Barta's bound for the Heisenberg model on an 18-site fragment of the honeycomb lattice

For 18 spins 1/2, H = Σ Sᵢ·Sⱼ over 20 bonds: 1–2, 1–4, 2–5, 3–4, 4–8, 5–6, 5–9, 6–10, 7–11, 8–9, 8–13, 9–14, 10–11, 10–15, 11–16, 12–13, 13–17, 14–15, 14–18, 17–18. Bound the lowest energy E with total Sᶻ = 1, and the step from E to the lowest energy with Sᶻ = 2.

Bounds are rounded outwards (lower ones down, upper ones up) unless marked “about”. Errors and the step's range come from the printed bounds.

Rotating the sublattice {2,4,6,9,11,13,15,18} by π about z (Marshall) makes every exchange element −1/2, so E ≥ min Hψ/ψ for any ψ > 0 on the 43,758 configurations with 8 spins down. By Lieb–Mattis the ground state has spin (10 − 8)/2 = 1, so E is its energy. If a counts antiparallel bonds, ψ = 1 has Hψ/ψ = 5 − a. As a is at most 20 and averages 20×2×8×10/(18×17) = 1600/153, −15 ≤ E ≤ −5.457.

Take ψ = tᵃ with t = 1.34. Exchanging an antiparallel bond's spins adds −½t^(the change in a) to the diagonal energy. The worst configuration at each a:
a | configurations | down spins of the worst | Hψ/ψ
20 | 1 | {2,4,6,9,11,13,15,18} | −5 − ½(6t⁻² + 8t⁻³ + 6t⁻⁴) ≥ −9.264
18 | 18 | {2,4,6,9,11,13,15,17} | −4 − ½(t² + 1 + t⁻¹ + 6t⁻² + 5t⁻³ + 4t⁻⁴) ≥ −9.102
17 | 72 | {2,4,6,9,11,12,14,17} | −3.5 − ½(t + 2 + 3t⁻¹ + 8t⁻² + 3t⁻³) ≥ −9.141
16 | 287 | {2,4,6,8,11,13,15,18} | −3 − ½(t⁴ + 2 + 6t⁻¹ + 4t⁻² + 2t⁻³ + t⁻⁴) ≥ −9.536
15 | 836 | {1,4,6,9,11,12,14,17} | −2.5 − ½(t² + t + 5 + 4t⁻¹ + 4t⁻²) ≥ −9.175
14 | 2128 | {1,3,5,9,10,11,13,17} | −2 − ½(2t² + t + 6 + 4t⁻¹ + t⁻²) ≥ −9.237
13 | 4268 | {2,4,6,8,10,11,13,18} | −1.5 − ½(t⁴ + t³ + 2t + 4 + 3t⁻¹ + 2t⁻²) ≥ −9.332
12 | 6264 | {2,3,5,9,11,12,14,17} | −1 − ½(t⁴ + t³ + 2t² + t + 2 + 2t⁻¹ + 3t⁻²) ≥ −8.863
11 | 7640 | {2,4,8,10,11,13,15,17} | −0.5 − ½(t⁴ + 2t³ + 2t² + t + 3 + t⁻¹ + t⁻²) ≥ −9.136
10 | 7742 | {2,3,5,9,11,12,14,18} | −½(t⁴ + 2t³ + 4t² + 1 + 2t⁻²) ≥ −8.667
9 | 6408 | {1,4,6,8,10,11,13,17} | 0.5 − ½(t⁴ + 2t³ + 4t² + 2) ≥ −8.110
8 | 4404 | {1,4,6,8,10,13,15,17} | 1 − ½(2t⁴ + 2t³ + 4t²) ≥ −8.222
7 | 2396 | {1,4,6,8,10,12,13,15} | 1.5 − ½(2t⁴ + 3t³ + 2t²) ≥ −7.129
6 | 934 | {3,4,6,8,10,12,13,15} | 2 − ½(2t⁴ + 4t³) ≥ −6.037
5 | 284 | {1…6,17,18} | 2.5 − ½(2t⁴ + 3t³) ≥ −4.334
4 | 68 | {1…6,10,15} | 3 − ½(3t⁴ + t³) ≥ −3.040
3 | 8 | {1…6,8,9} | 3.5 − ½(2t⁴ + t³) ≥ −0.928
So E ≥ −9.536.

For comparison, H is the sum of the stars of 2 and 3 bonds around {2,4,6,9,11,13,15,18}, with the minima −(2 + 2)/4 and −(3 + 2)/4, so E ≥ −4×1 − 4×1.25 = −9.

The eigenvector certifies −8.07395 ≤ E ≤ −8.07394. Barta's and Rayleigh's bounds, each optimized, with parameters counted after symmetry and errors relative to that upper end:
  tᵃ (1 parameter): −9.536 (18%) and −7.575 (6.2%)
  a factor per bond and site (21 parameters, 0.3 s): −8.689 (7.6%) and −7.786 (3.6%)
  + pairs at distance 2 (38 parameters, 0.7 s): −8.617 (6.7%) and −7.942 (1.6%)
  + all pairs (76 parameters, 4 s): −8.396 (4.0%) and −8.021 (0.66%)
Rayleigh's best t is about 1.573, and at its unrounded value Barta's bound is about −14.0.

With 7 spins down, such functions give [−7.937, −7.565]. So by them alone the step lies between −7.937 + 8.021 = 0.084 and −7.565 + 8.396 = 0.831. That sector's eigenvector certifies [−7.59438, −7.59437], and the two eigenvectors narrow the difference to [0.47956, 0.47958].